Building the Kantorovich potential of five electrons on 10 sites of a triangular lattice

A finite lattice model has five electrons, at most one per site. Along two unit vectors at 60°, the sites are A (4,0), B (2,1), C (3,1), D (2,2), E (3,2), F (1,3), G (2,3), H (3,3), J (4,3), K (0,4):

      A
   B C
    D E
   F G H J
  K

The screened pair energy 120 exp(−r/2)/r is rounded to w = 73, 29, 22, 12, 9, 6, 5, 4 at squared distances r² = 1, 3, 4, 7, 9, 12, 13, 16. The mean occupations are ρ = A 0.6, B 0.7, C 0.8, D 0.2, E 0.4, F 0.6, G 0.4, H 0.2, J 0.2, K 0.9. A plan is a mixture of configurations (lists of occupied sites) with these means, and V is the least mean repulsion of any plan. No quantum state with these occupations has less.

The pair energies are
   B  C  D  E  F  G  H  J  K
A 29 73 22 29  9 12 12  9  4
B    73 73 29 29 22 12  6 12
C       73 73 22 29 22 12  9
D          73 73 73 29 12 22
E             29 73 73 29 12
F                73 22  9 73
G                   73 22 29
H                      73 12
J                          5

Given any potential u on the sites, call a configuration's repulsion minus its sum of u its net energy. If c is the lowest of the 252 net energies, averaging gives V ≥ c + Σ u_i ρ_i. Start from the Fermi–Amaldi potential, 4/5 of Σ_{j≠i} w_ij ρ_j, rounded: u = A 90, B 114, C 143, D 202, E 151, F 136, G 143, H 109, J 53, K 69. The lowest is ABDHK, with c = 227 − 90 − 114 − 202 − 109 − 69 = −357, so V ≥ −357 + 582.3 = 225.3.

If every lowest configuration has at most k electrons in a set S, but ρ(S) > k, raising u on S by δ gains δ(ρ(S) − k), until a fuller configuration ties. Each step scans many sets for an S with a large gain. It lists the configurations that are lowest, then one that ties with them soonest and its present net energy.
1. S = BCFGK has ρ = 3.4 but gets 2 from ABDHK. BCGJK has 4 there, at 219 − 114 − 143 − 143 − 53 − 69 = −303, so δ = 54/2 = 27. Now u = (90, 141, 170, 202, 151, 163, 170, 109, 53, 96), c = −411, V ≥ 263.1.
2. S = ACFK has ρ = 2.9 but gets 2 from ABDHK, BCGJK. BCFHK has 3 there, at 286 − 141 − 170 − 163 − 109 − 96 = −393, so δ = 18. Now u = (108, 141, 188, 202, 151, 181, 170, 109, 53, 114), c = −447, V ≥ 279.3.
3. S = CE has ρ = 1.2 but gets at most 1 from ABDHK, BCFHK, BCGJK. BCEFK has 2 there, at 361 − 141 − 188 − 151 − 181 − 114 = −414, so δ = 33. Now u = (108, 141, 221, 202, 184, 181, 170, 109, 53, 114), c = −480, V ≥ 285.9.
4. S = ABDFG has ρ = 2.5 but gets at most 2 from BCEFK, BCFHK, BCGJK, CEFJK. ABEFK has 3 there, at 255 − 108 − 141 − 184 − 181 − 114 = −473, so δ = 7. Now u = (115, 148, 221, 209, 184, 188, 177, 109, 53, 114), c = −494, V ≥ 289.4.
5. S = AC has ρ = 1.4 but gets 1 from ABEFK, BCEFK, BCFHK, BCGJK. ACDGK has 2 there, at 346 − 115 − 221 − 209 − 177 − 114 = −490, so δ = 4. Now u = (119, 148, 225, 209, 184, 188, 177, 109, 53, 114), c = −498, V ≥ 291.
6. S = ABC has ρ = 2.1 but gets 2 from ABEFK, ACDGK, ACDHK, BCEFK, BCFHK, BCGJK. ABCGK has 3 there, at 292 − 119 − 148 − 225 − 177 − 114 = −491, so δ = 7. Now u = (126, 155, 232, 209, 184, 188, 177, 109, 53, 114), c = −512, V ≥ 291.7.
7. S = ABCDFJ has ρ = 3.1 but gets 3 from ABCGK, ABEFK, ACDGK, ACDHK, BCEFK, BCFHK, BCGJK. BCFGJ has 4 there, at 297 − 155 − 232 − 188 − 177 − 53 = −508, so δ = 4. Now u = (130, 159, 236, 213, 184, 192, 177, 109, 57, 114), c = −524, V ≥ 292.1.
8. S = ACFJK has ρ = 3.1 but gets 3 from ABCGK, ABEFK, ACDGK, ACDHK, BCEFK, BCFGJ, BCFHK, BCGJK. ACEFK has 4 there, at 333 − 130 − 236 − 184 − 192 − 114 = −523, so δ = 1. Now u = (131, 159, 237, 213, 184, 193, 177, 109, 58, 115), c = −527, V ≥ 292.2.

The lowest configurations can now be mixed into ρ, and such a plan attains the bound:
probability | configuration | repulsion | sum of u
0.2 | ABEFK | 29 + 29 + 9 + 4 + 29 + 29 + 12 + 29 + 12 + 73 = 255 | 782
0.1 | ABCGK | 29 + 73 + 12 + 4 + 73 + 22 + 12 + 29 + 9 + 29 = 292 | 819
0.1 | ACDGK | 73 + 22 + 12 + 4 + 73 + 29 + 9 + 73 + 22 + 29 = 346 | 873
0.1 | ACDHK | 73 + 22 + 12 + 4 + 73 + 22 + 9 + 29 + 22 + 12 = 278 | 805
0.1 | ACEFK | 73 + 29 + 9 + 4 + 73 + 22 + 9 + 29 + 12 + 73 = 333 | 860
0.1 | BCEFK | 73 + 29 + 29 + 12 + 73 + 22 + 9 + 29 + 12 + 73 = 361 | 888
0.1 | BCFGJ | 73 + 29 + 22 + 6 + 22 + 29 + 12 + 73 + 9 + 22 = 297 | 824
0.1 | BCFHK | 73 + 29 + 12 + 12 + 22 + 22 + 9 + 22 + 73 + 12 = 286 | 813
0.1 | BCGJK | 73 + 22 + 6 + 12 + 29 + 12 + 9 + 22 + 29 + 5 = 219 | 746
Hence V = 0.2·255 + 0.1·292 + 0.1·346 + 0.1·278 + 0.1·333 + 0.1·361 + 0.1·297 + 0.1·286 + 0.1·219 = 292.2, which is 71.7 below the mean field, Σ_{i<j} w_ij ρ_i ρ_j = 363.9. Relative to that 71.7, the gap was 93% initially, 18% after step 2, 3.9% after step 4, 0.70% after step 6 and 0.14% after step 7.

Since c doesn't depend on ρ, the same u is a tangent bound for every other density:
charge moved | tangent bound | exact | an optimal plan
0.1 from E to D | 292.2 + 0.1·29 = 295.1 | 296 | 0.2 ABEFK + 0.2 ACDGK + 0.2 BCFHK + 0.1 ABCGK + 0.1 ACDFJ + 0.1 BCEFK + 0.1 BCGJK
0.1 from K to C | 292.2 + 0.1·122 = 304.4 | 304.4 | 0.2 ABCGK + 0.2 ACDHK + 0.2 BCEFK + 0.2 BCFGJ + 0.1 ABEFK + 0.1 ACEFK
0.3 from G to B | 292.2 − 0.3·18 = 286.8 | 301.2 | 0.2 ABEFK + 0.2 BCDJK + 0.2 BCEFK + 0.1 ABCFH + 0.1 ABCFK + 0.1 ABCGK + 0.1 ABCHK
0.4 from K to H | 292.2 − 0.4·6 = 289.8 | 297.9 | 0.2 ABEFH + 0.2 ACDHK + 0.2 BCEGK + 0.2 BCFGJ + 0.1 ABCFH + 0.1 ACFHK